Temple's inequality by Wick ordering in three dimensions

(a) A particle in three dimensions has H = −∇² + V with V = 2x⁴ + y²z²/2 + z⁴/4 + x²z/2 + x² + xy/5 + y² + z² (ħ²/2m = 1). E₀ is its lowest energy. Enclose E₀ from the mean and variance of H in a Gaussian.
(b) As in (a), with V = 2x⁴ + y²z²/2 + z⁴/4 + x²z/2 + x² + xy/5 + y² + 4z².

Bounds are rounded outwards (lower ones down, upper ones up), and energy variances are rounded up. Gaps and percentages come from the rounded numbers as printed.

(a) The ground state is unchanged by every reversal of coordinates that keeps V; let E₁ be the next such level. With V₀ = 9x²/4 + 49y²/64 + 25z²/16,
  V − V₀ = 2(x² + z/8 − 3/8)² + (1/4)(z² − 53/40)² + y²z²/2 + (1/4)(x + 2y/5)² + 311y²/1600 + (11/160)(z + 15/11)² − 59699/70400
V₀'s first such excited state is the one that grows as z times its Gaussian, at 3/2 + 7/8 + 5/4 + 5/2 = 49/8, so E₁ ≥ 49/8 − 59699/70400 > 26/5 = ρ. If E₁ ≥ ρ, then (H − E₀)(H − ρ) ≥ 0, so a state of mean energy η < ρ and variance σ² gives Temple's bounds η − σ²/(ρ − η) ≤ E₀ ≤ η.

If a Gaussian φ² gives x the variance α, the Wick powers :x²: = x² − α, :x³: = x³ − 3αx and :x⁴: = x⁴ − 6αx² + 3α² are orthogonal, with ⟨(:xⁿ:)²⟩ = n!αⁿ. Mixed powers are their products. In them, the constant term of Hφ/φ is η and the rest gives σ².

Take φ = e^(−x² − y²/2 − z²/2), with variances (1/4, 1/2, 1/2). Then
  Hφ/φ = 2x⁴ + y²z²/2 + z⁴/4 + x²z/2 − 3x² + xy/5 + 4
    = 2:x⁴: + (1/2):y²z²: + (1/4):z⁴: + (1/2):x²z: + (1/5):xy: + (1/4):y²: + :z²: + (1/8):z: + 63/16
  σ² = 2²(3/32) + (1/2)²(1/4) + (1/4)²(3/2) + (1/2)²(1/16) + (1/5)²(1/8) + (1/4)²(1/2) + (1/2) + (1/8)²(1/2) ≤ 1.1
with 45% of that from :z²:. So η = 63/16 and E₀ ≥ 63/16 − 1.1/(26/5 − 63/16) = 4955/1616 > 3.066.

Take φ = e^(−x² − y²/2 − 2z²/3), with variances (1/4, 1/2, 3/8). Then
  Hφ/φ = 2x⁴ + y²z²/2 + z⁴/4 + x²z/2 − 3x² + xy/5 − 7z²/9 + 13/3
    = 2:x⁴: + (1/2):y²z²: + (1/4):z⁴: + (1/2):x²z: + (1/5):xy: + (3/16):y²: + (5/144):z²: + (1/8):z: + 2969/768
  σ² = 2²(3/32) + (1/2)²(9/64) + (1/4)²(243/512) + (1/2)²(3/64) + (1/5)²(1/8) + (3/16)²(1/2) + (5/144)²(9/32) + (1/8)²(3/8) ≤ 0.481
with 78% of that from :x⁴:. So η = 2969/768 and E₀ ≥ 2969/768 − 0.481/(26/5 − 2969/768) > 3.505.

So 3.505 ≤ E₀ ≤ 3.866, a gap of 9.4% of the zero-point energy. Numerically (uncertified) E₀ ≈ 3.8354. On the same scale the lower bounds 3.066 and 3.505 miss it by 20% and 8.6%, and the upper bounds 3.938 and 3.866 by 2.7% and 0.80%.

(b) With V₀ = 9x²/4 + 121y²/144 + 4z²,
  V − V₀ = 2(x² − z²/8 − 7/16)² + (7/32)(z² − 1/2)² + (1/2)(xz + x/2)² + y²z²/2 + (3/8)(x + 4y/15)² + 479y²/3600 − 7/16
V₀'s first such excited state is the one that grows as y² times its Gaussian, at 3/2 + 11/12 + 2 + 11/6 + 11/6 = 97/12, so E₁ ≥ 97/12 − 7/16 > 38/5 = ρ.

Take φ = e^(−x² − y²/2 − z²), with variances (1/4, 1/2, 1/4). Then
  Hφ/φ = 2x⁴ + y²z²/2 + z⁴/4 + x²z/2 − 3x² + xy/5 + 5
    = 2:x⁴: + (1/2):y²z²: + (1/4):z⁴: + (1/2):x²z: + (1/5):xy: + (1/8):y²: + (5/8):z²: + (1/8):z: + 303/64
  σ² = 2²(3/32) + (1/2)²(1/16) + (1/4)²(3/32) + (1/2)²(1/32) + (1/5)²(1/8) + (1/8)²(1/2) + (5/8)²(1/8) + (1/8)²(1/4) ≤ 0.47
with 80% of that from :x⁴:. So η = 303/64 and E₀ ≥ 303/64 − 0.47/(38/5 − 303/64) > 4.570.

So 4.570 ≤ E₀ ≤ 4.735, a gap of 3.5% of the zero-point energy. Numerically (uncertified) E₀ ≈ 4.7065. On the same scale the lower bound misses it by 2.9%, and the upper by 0.61%.